Is there a gap in a four-state chain with the moves 02 ↔ 20, 03 ↔ 11 ↔ 30, 10 ↔ 32 and 13 ↔ 31?

Each site of an infinite chain has the states |0⟩, |1⟩, |2⟩, |3⟩, and H = Σhᵢ, where hᵢ acts on 2 consecutive sites as P₁ + 2P₂ + P₃ + 2P₄ + P₅, with orthogonal projectors on
P₁: |02⟩ + 2|20⟩
P₂: 2|03⟩ − 3|11⟩ − |30⟩
P₃: |10⟩ − 3|32⟩
P₄: |13⟩ − |31⟩
P₅: |01⟩
Bound Δ, the infimum of the positive spectrum over all finite defects and domain walls between zero-energy states.

All bounds are rounded outwards (lower ones down, upper ones up).

The moves conserve the count N(1) − N(2) + 2N(3). Up to period 3, the repeating patterns on which no term acts are 0, 2, 3, 12 and 122.

On 3 sites, h₁+h₂ splits the strings on which it acts into connected classes. Those with the lowest nonzero levels are:
003 011 030 110 132 300 312: [[40,−60,−20,0,0,0,0], [−60,160,30,0,0,0,0], [−20,30,50,−60,0,−20,0], [0,0,−60,97,−21,30,0], [0,0,0,−21,133,0,−70], [0,0,−20,30,0,10,0], [0,0,0,0,−70,0,70]]/70, characteristic polynomial x²(245x⁵ − 1960x⁴ + 5538x³ − 6395x² + 2566x − 318), eigenvalues 0 (×2), 0.241, 0.375, 1.95, 2.61, …
010 032 100 112 302 320: [[77,−21,0,0,0,0], [−21,103,0,−60,−20,0], [0,0,7,0,0,−21], [0,−60,0,90,30,0], [0,−20,0,30,24,28], [0,0,−21,0,28,119]]/70, characteristic polynomial x(1750x⁵ − 10500x⁴ + 22115x³ − 19410x² + 6504x − 585), eigenvalues 0, 0.139, 0.478, 1.14, 1.83, …
the 9 strings connected to 013: eigenvalues 0, 0.119, 0.614, 0.906, 0.965, …
021 201: [[1,2], [2,9]]/5, characteristic polynomial 5x² − 10x + 1, eigenvalues (5 − 2√5)/5, (5 + 2√5)/5
033 113 131 303 311 330: [[4,−6,0,−2,0,0], [−6,16,−7,3,0,0], [0,−7,14,0,−7,0], [−2,3,0,5,−6,−2], [0,0,−7,−6,16,3], [0,0,0,−2,3,1]]/7, characteristic polynomial x²(7x² − 23x + 7)(7x² − 33x + 27), eigenvalues 0 (×2), (23 − 3√37)/14, (33 − 3√37)/14, (23 + 3√37)/14, (33 + 3√37)/14

Lower bounds. Let εₘ be the least nonzero level of m consecutive terms with open ends. Terms more than 1 apart commute, so their products are ≥ 0, and ‖h‖ ≤ 2. Squaring the block and adding its translates, as Knabe did, then gives Δ ≥ (mεₘ − 2)/(m − 1), which no length below makes positive. A semidefinite program also looks for a γ for which H² − γH splits into positive m-term pieces and positive distant products, so Δ ≥ γ.
m | largest matrix | εₘ ≥ | in the class of | unknowns in the program | γ | seconds
2 | 9 | 0.1055 | 021 | 5 | fails (≈ −1.4) | 0.02
3 | 31 | 0.00319 | 0013 | 101 | fails (≈ −0.27) | 0.09
4 | 103 | 0.000801 | 00010 | – | not run | 0.07

Upper bounds. H maps a finite defect in such patterns only to other shapes and positions of it, and any positive level among these is at least Δ (z is the Bloch phase per step, tried at ±1). A search of hundreds of defects for low levels gave these examples:
- …222 101 222… and …222 321 222… form a closed class, which stays in place. On it 10H = [[11,−3], [−3,9]]. Here the lowest level is (10 − √10)/10 ≤ 0.6838.
- …000 2 000… only hops, in steps of 1. On it 5H = 5 + 2z + 2z⁻¹. At z = −1 this is 1/5.
- …333 1 333… only hops, in steps of 1. On it H = 2 − z − z⁻¹. Its rank is 0 at z = 1 but 1 at z = −1. So a band rises continuously from zero, as about 1.0 times the squared change in wave number.

Hence Δ = 0, and no block of any length could give a positive bound.